Conserved strings in an Ising model with transverse fields on some sites on a graph of five sites and seven bonds

Each site has a spin ½ with Pauli matrices X, Y, Z, and a string is a product of these. Find the lowest eigenvalue E₀, and the next, of
  (a) H = −2Z₁Z₂ + Z₁Z₃ − 2Z₂Z₃ − 2Z₂Z₄ − 3Z₂Z₅ + Z₃Z₄ − 3Z₃Z₅ − 2X₁
  (b) H = −4Z₁Z₂ − 4Z₁Z₃ − 4Z₂Z₃ − 4Z₂Z₄ − 4Z₂Z₅ − 4Z₃Z₄ − 4Z₃Z₅ − 2X₁ − X₅
  (c) H = Z₁Z₂ + Z₁Z₃ + Z₂Z₃ + Z₂Z₄ + Z₂Z₅ + Z₃Z₄ + Z₃Z₅ − 3X₂
  (d) H = Z₁Z₂ + Z₁Z₃ + Z₂Z₃ + Z₂Z₄ + Z₂Z₅ + Z₃Z₄ + Z₃Z₅ − 2X₁ − X₄

Lower bounds are rounded down. Percentages come from the rounded numbers as printed.

(a) A sum Σ aP of mutually anticommuting strings squares to Σ a², so it is at least −√(Σ a²). Splitting the terms into such groups,
  −2X₁ − 2Z₁Z₂ ≥ −√(4 + 4) = −2√2
  Z₁Z₃ − 2Z₂Z₃ − 2Z₂Z₄ + Z₃Z₄ − 3Z₂Z₅ − 3Z₃Z₅ ≥ −12 (term by term)
and E₀ ≥ −12 − 2√2 ≥ −14.8285.

The independent strings q₁ = Z₂Z₃, q₂ = Z₂Z₄ and q₃ = Z₂Z₅ commute with each other and with every term, so each can be set to ±1. Since Z₁Z₃ = q₁·Z₁Z₂, Z₂Z₃ = q₁, Z₂Z₄ = q₂, Z₂Z₅ = q₃, Z₃Z₄ = q₁q₂, Z₃Z₅ = q₁q₃,
  H = −2q₁ − 2q₂ − 3q₃ + q₁q₂ − 3q₁q₃ + (−2 + q₁)Z₁Z₂ − 2X₁.
Here Z₁Z₂ and X₁ anticommute. In a sector their sum is traceless, and gives a square root with either sign.

Each row is a sector. Its lowest level is the constant, if any, minus the length of each vector of coefficients.
q₁ q₂ q₃ | constant | coefficients of Z₁Z₂, X₁ | lowest level
+ + + | −9 | (−1, −2) | −9 − √5 ≈ −11.236
+ + − | 3 | (−1, −2) | 3 − √5 ≈ 0.764
+ − + | −7 | (−1, −2) | −7 − √5 ≈ −9.236
+ − − | 5 | (−1, −2) | 5 − √5 ≈ 2.764
− + + | −1 | (−3, −2) | −1 − √13 ≈ −4.606
− + − | −1 | (−3, −2) | −1 − √13 ≈ −4.606
− − + | 5 | (−3, −2) | 5 − √13 ≈ 1.394
− − − | 5 | (−3, −2) | 5 − √13 ≈ 1.394

Each choice of the q's and of the roots' signs holds two states. So E₀ = −9 − √5 ≈ −11.2361, with two states. The next level is −7 − √5, and the gap is 2. The first bound was 32% too low.

(b) Grouping the terms,
  −2X₁ − 4Z₁Z₂ ≥ −√(4 + 16) = −2√5
  −X₅ − 4Z₂Z₅ ≥ −√(1 + 16) = −√17
  −4Z₁Z₃ − 4Z₂Z₃ − 4Z₂Z₄ − 4Z₃Z₄ − 4Z₃Z₅ ≥ −20 (term by term)
and E₀ ≥ −20 − 2√5 − √17 ≥ −28.5953.

The independent strings q₁ = Z₂Z₃ and q₂ = Z₂Z₄ commute with each other and with every term, so each can be set to ±1. Since Z₁Z₃ = q₁·Z₁Z₂, Z₃Z₅ = q₁·Z₂Z₅, Z₂Z₃ = q₁, Z₂Z₄ = q₂, Z₃Z₄ = q₁q₂,
  H = −4q₁ − 4q₂ − 4q₁q₂ + (−4 − 4q₁)Z₁Z₂ − 2X₁ + (−4 − 4q₁)Z₂Z₅ − X₅.
Here Z₁Z₂ and X₁ anticommute, and Z₂Z₅ and X₅ anticommute, while the two groups commute. In a sector both groups and their product are traceless, so each gives a square root with either sign.

q₁ q₂ | constant | coefficients of Z₁Z₂, X₁ | coefficients of Z₂Z₅, X₅ | lowest level
+ + | −12 | (−8, −2) | (−8, −1) | −12 − 2√17 − √65 ≈ −28.308
+ − | 4 | (−8, −2) | (−8, −1) | 4 − 2√17 − √65 ≈ −12.308
− + | 4 | (0, −2) | (0, −1) | 1
− − | 4 | (0, −2) | (0, −1) | 1

Each choice of the q's and of the roots' signs holds two states. So E₀ = −12 − 2√17 − √65 ≈ −28.3085, with two states. The next level is 4 − 2√17 − √65, and the gap is 16. The first bound was 1.0% too low.

(c) Grouping the terms,
  −3X₂ + Z₁Z₂ ≥ −√(9 + 1) = −√10
  Z₁Z₃ + Z₂Z₃ + Z₂Z₄ + Z₃Z₄ + Z₂Z₅ + Z₃Z₅ ≥ −6 (term by term)
and E₀ ≥ −6 − √10 ≥ −9.1623.

The independent strings q₁ = Z₁Z₃, q₂ = Z₁Z₄ and q₃ = Z₁Z₅ commute with each other and with every term, so each can be set to ±1. Since Z₂Z₃ = q₁·Z₁Z₂, Z₂Z₄ = q₂·Z₁Z₂, Z₂Z₅ = q₃·Z₁Z₂, Z₁Z₃ = q₁, Z₃Z₄ = q₁q₂, Z₃Z₅ = q₁q₃,
  H = q₁ + q₁q₂ + q₁q₃ + (1 + q₁ + q₂ + q₃)Z₁Z₂ − 3X₂.
Here Z₁Z₂ and X₂ anticommute. In a sector their sum is traceless, and gives a square root with either sign.

q₁ q₂ q₃ | constant | coefficients of Z₁Z₂, X₂ | lowest level
+ + + | 3 | (4, −3) | −2
+ + − | 1 | (2, −3) | 1 − √13 ≈ −2.606
+ − + | 1 | (2, −3) | 1 − √13 ≈ −2.606
+ − − | −1 | (0, −3) | −4
− + + | −3 | (2, −3) | −3 − √13 ≈ −6.606
− + − | −1 | (0, −3) | −4
− − + | −1 | (0, −3) | −4
− − − | 1 | (−2, −3) | 1 − √13 ≈ −2.606

Each choice of the q's and of the roots' signs holds two states. So E₀ = −3 − √13 ≈ −6.6056, with two states. The next level is −4, and the gap is −1 + √13 ≈ 2.6056. The first bound was 39% too low.

(d) Grouping the terms,
  −2X₁ + Z₁Z₂ ≥ −√(4 + 1) = −√5
  −X₄ + Z₂Z₄ ≥ −√(1 + 1) = −√2
  Z₁Z₃ + Z₂Z₃ + Z₃Z₄ + Z₂Z₅ + Z₃Z₅ ≥ −5 (term by term)
and E₀ ≥ −5 − √2 − √5 ≥ −8.6503.

The independent strings q₁ = Z₂Z₃ and q₂ = Z₂Z₅ commute with each other and with every term, so each can be set to ±1. Since Z₁Z₃ = q₁·Z₁Z₂, Z₃Z₄ = q₁·Z₂Z₄, Z₂Z₃ = q₁, Z₂Z₅ = q₂, Z₃Z₅ = q₁q₂,
  H = q₁ + q₂ + q₁q₂ + (1 + q₁)Z₁Z₂ − 2X₁ + (1 + q₁)Z₂Z₄ − X₄.
Here Z₁Z₂ and X₁ anticommute, and Z₂Z₄ and X₄ anticommute, while the two groups commute. In a sector both groups and their product are traceless, so each gives a square root with either sign.

q₁ q₂ | constant | coefficients of Z₁Z₂, X₁ | coefficients of Z₂Z₄, X₄ | lowest level
+ + | 3 | (2, −2) | (2, −1) | 3 − 2√2 − √5 ≈ −2.064
+ − | −1 | (2, −2) | (2, −1) | −1 − 2√2 − √5 ≈ −6.064
− + | −1 | (0, −2) | (0, −1) | −4
− − | −1 | (0, −2) | (0, −1) | −4

Each choice of the q's and of the roots' signs holds two states. So E₀ = −1 − 2√2 − √5 ≈ −6.0645, with two states. The next level is −4, and the gap is −3 + 2√2 + √5 ≈ 2.0645. The first bound was 43% too low.